A rank-one comparison for the transverse-field Ising model on a graph of six sites and seven bonds

Each site has a spin ½ with Pauli matrices X, Y, Z, and a string is a product of these. Enclose the lowest eigenvalue E₀ of
  (a) H = Z₁Z₂ + Z₁Z₃ + Z₂Z₃ + Z₂Z₄ + Z₃Z₄ + 2Z₄Z₅ + 2Z₄Z₆ − 4X₁ − 5X₂ − 5X₃ − 5X₄ − 5X₅ − 5X₆
  (b) H = −2Z₁Z₂ − 2Z₁Z₃ − 2Z₂Z₃ − Z₂Z₄ − Z₃Z₄ − Z₄Z₅ − Z₄Z₆ − 5X₁ − 6X₂ − 6X₃ − 5X₄ − 5X₅ − 5X₆
  (c) H = −Z₁Z₂ − Z₁Z₃ − Z₂Z₃ − 2Z₂Z₄ − 2Z₃Z₄ − Z₄Z₅ − Z₄Z₆ − 5X₁ − 5X₂ − 5X₃ − 5X₄ − 5X₅ − 5X₆

Bounds, including intermediate ones, are rounded outwards (lower ones down, upper ones up). Percentages come from the rounded numbers as printed.

(a) Write H = T + V, with T the field. Flipping all spins changes neither. In the Z basis and in binary order from all up, with the first spin kept up, V = 9, 5, 5, 1, −3, 1, 1, 5, 3, −1, −1, −5, −5, −1, −1, 3, 3, −1, −1, −5, −5, −1, −1, 3, 1, −3, −3, −7, −3, 1, 1, 5. Adding the two minima gives E₀ ≥ −29 − 7 = −36.

By Perron–Frobenius the ground state is even under that flip, and an even excitation of T's ground state φ reverses at least two X's. In the even sector, T's lowest level is −29 and its next is Δ = 2(4 + 5) = 18 higher, so there T ≥ −11 − 18|φ⟩⟨φ|. With D = V + 18.71, this gives H + 29.71 ≥ D − Δ|φ⟩⟨φ|. As D is positive, the right side is nonnegative just when ⟨φ|D⁻¹|φ⟩ ≤ 1/Δ, and φ weights all configurations equally. Counting equal values of V together, 32⟨φ|D⁻¹|φ⟩ is
  1/11.71 + 4/13.71 + 4/15.71 + 8/17.71 + 6/19.71 + 4/21.71 + 4/23.71 + 1/27.71 ≤ 1.7770 ≤ 32/18,
which proves E₀ ≥ −29.71.

For an upper bound, take these blocks side by side (unnormalized, with Z = 1 on ↑):
  4|↑↑↑⟩ + 5|↑↑↓⟩ + 5|↑↓↑⟩ + 5|↑↓↓⟩ + 5|↓↑↑⟩ + 5|↓↑↓⟩ + 5|↓↓↑⟩ + 4|↓↓↓⟩ on sites 1, 2 and 3, with ⟨X₁⟩ = ⟨X₂⟩ = ⟨X₃⟩ = 90/91, ⟨Z₂⟩ = ⟨Z₃⟩ = 0, ⟨Z₁Z₂⟩ = ⟨Z₁Z₃⟩ = ⟨Z₂Z₃⟩ = −9/91
  4|↑↑↑⟩ + 5|↑↑↓⟩ + 5|↑↓↑⟩ + 6|↑↓↓⟩ + 6|↓↑↑⟩ + 5|↓↑↓⟩ + 5|↓↓↑⟩ + 4|↓↓↓⟩ on sites 4, 5 and 6, with ⟨X₄⟩ = 49/51, ⟨Z₄⟩ = 0, ⟨X₅⟩ = ⟨X₆⟩ = 50/51, ⟨Z₄Z₅⟩ = ⟨Z₄Z₆⟩ = −10/51
A term's mean is the product of its parts' means in the blocks. This gives ⟨H⟩ = −9/91 − 9/91 − 9/91 + 2·(−10/51) + 2·(−10/51) − 4·(90/91) − 5·(90/91) − 5·(90/91) − 5·(49/51) − 5·(50/51) − 5·(50/51) ≤ −29.5350.

Hence −29.71 ≤ E₀ ≤ −29.5350, a gap of 33% of the trial energy's depth below the lowest level of the field alone (at −29). Numerically (uncertified) E₀ ≈ −29.6363, so the upper bound has 58% of the slack.

(b) Now V = −10, −8, −8, −6, −2, −4, −4, −6, 0, 2, 2, 4, 4, 2, 2, 0, 0, 2, 2, 4, 4, 2, 2, 0, 2, 4, 4, 6, 2, 0, 0, −2. Adding the two minima gives E₀ ≥ −32 − 10 = −42.

In the even sector, T's lowest level is −32 and its next is Δ = 2(5 + 5) = 20 higher, so there T ≥ −12 − 20|φ⟩⟨φ|. With D = V + 20.99, this gives H + 32.99 ≥ D − Δ|φ⟩⟨φ|. Then 32⟨φ|D⁻¹|φ⟩ is
  1/10.99 + 2/12.99 + 2/14.99 + 2/16.99 + 2/18.99 + 6/20.99 + 10/22.99 + 6/24.99 + 1/26.99 ≤ 1.5994 ≤ 32/20,
which proves E₀ ≥ −32.99.

For an upper bound, take these blocks side by side:
  3|↑↑↑⟩ + 2|↑↑↓⟩ + 2|↑↓↑⟩ + 2|↑↓↓⟩ + 2|↓↑↑⟩ + 2|↓↑↓⟩ + 2|↓↓↑⟩ + 3|↓↓↓⟩ on sites 1, 2 and 3, with ⟨X₁⟩ = ⟨X₂⟩ = ⟨X₃⟩ = 20/21, ⟨Z₂⟩ = ⟨Z₃⟩ = 0, ⟨Z₁Z₂⟩ = ⟨Z₁Z₃⟩ = ⟨Z₂Z₃⟩ = 5/21
  |↑↑↑⟩ + |↑↑↓⟩ + |↑↓↑⟩ + |↑↓↓⟩ + |↓↑↑⟩ + |↓↑↓⟩ + |↓↓↑⟩ + |↓↓↓⟩ on sites 4, 5 and 6, with ⟨X₄⟩ = ⟨X₅⟩ = ⟨X₆⟩ = 1, ⟨Z₄⟩ = ⟨Z₄Z₅⟩ = ⟨Z₄Z₆⟩ = 0
This gives ⟨H⟩ = −2·(5/21) − 2·(5/21) − 2·(5/21) − 5·(20/21) − 6·(20/21) − 6·(20/21) − 5 − 5 − 5 = −685/21 ≤ −32.6190.

Hence −32.99 ≤ E₀ ≤ −32.6190, a gap of 60% of the trial energy's depth below the lowest level of the field alone (at −32). Numerically E₀ ≈ −32.8512, so the upper bound has 63% of the slack.

(c) Now V = −9, −7, −7, −5, 3, 1, 1, −1, −1, 1, 1, 3, 3, 1, 1, −1, −1, 1, 1, 3, 3, 1, 1, −1, 3, 5, 5, 7, −1, −3, −3, −5. Adding the two minima gives E₀ ≥ −30 − 9 = −39.

In the even sector, T's lowest level is −30 and its next is Δ = 2(5 + 5) = 20 higher, so there T ≥ −10 − 20|φ⟩⟨φ|. With D = V + 20.76, this gives H + 30.76 ≥ D − Δ|φ⟩⟨φ|. Then 32⟨φ|D⁻¹|φ⟩ is
  1/11.76 + 2/13.76 + 2/15.76 + 2/17.76 + 6/19.76 + 10/21.76 + 6/23.76 + 2/25.76 + 1/27.76 ≤ 1.5993 ≤ 32/20,
which proves E₀ ≥ −30.76.

For an upper bound, take these blocks side by side:
  |↑⟩ + |↓⟩ on site 1, with ⟨X₁⟩ = 1, ⟨Z₁⟩ = 0
  3|↑↑↑⟩ + 2|↑↑↓⟩ + 2|↑↓↑⟩ + 2|↑↓↓⟩ + 2|↓↑↑⟩ + 2|↓↑↓⟩ + 2|↓↓↑⟩ + 3|↓↓↓⟩ on sites 2, 3 and 4, with ⟨X₂⟩ = ⟨X₃⟩ = ⟨X₄⟩ = 20/21, ⟨Z₂⟩ = ⟨Z₃⟩ = ⟨Z₄⟩ = 0, ⟨Z₂Z₃⟩ = ⟨Z₂Z₄⟩ = ⟨Z₃Z₄⟩ = 5/21
  |↑⟩ + |↓⟩ on site 5, with ⟨X₅⟩ = 1, ⟨Z₅⟩ = 0
  |↑⟩ + |↓⟩ on site 6, with ⟨X₆⟩ = 1, ⟨Z₆⟩ = 0
This gives ⟨H⟩ = −5/21 − 2·(5/21) − 2·(5/21) − 5 − 5·(20/21) − 5·(20/21) − 5·(20/21) − 5 − 5 = −640/21 ≤ −30.4761.

Hence −30.76 ≤ E₀ ≤ −30.4761, a gap of 60% of the trial energy's depth below the lowest level of the field alone (at −30). Numerically E₀ ≈ −30.7426, so the upper bound has 94% of the slack.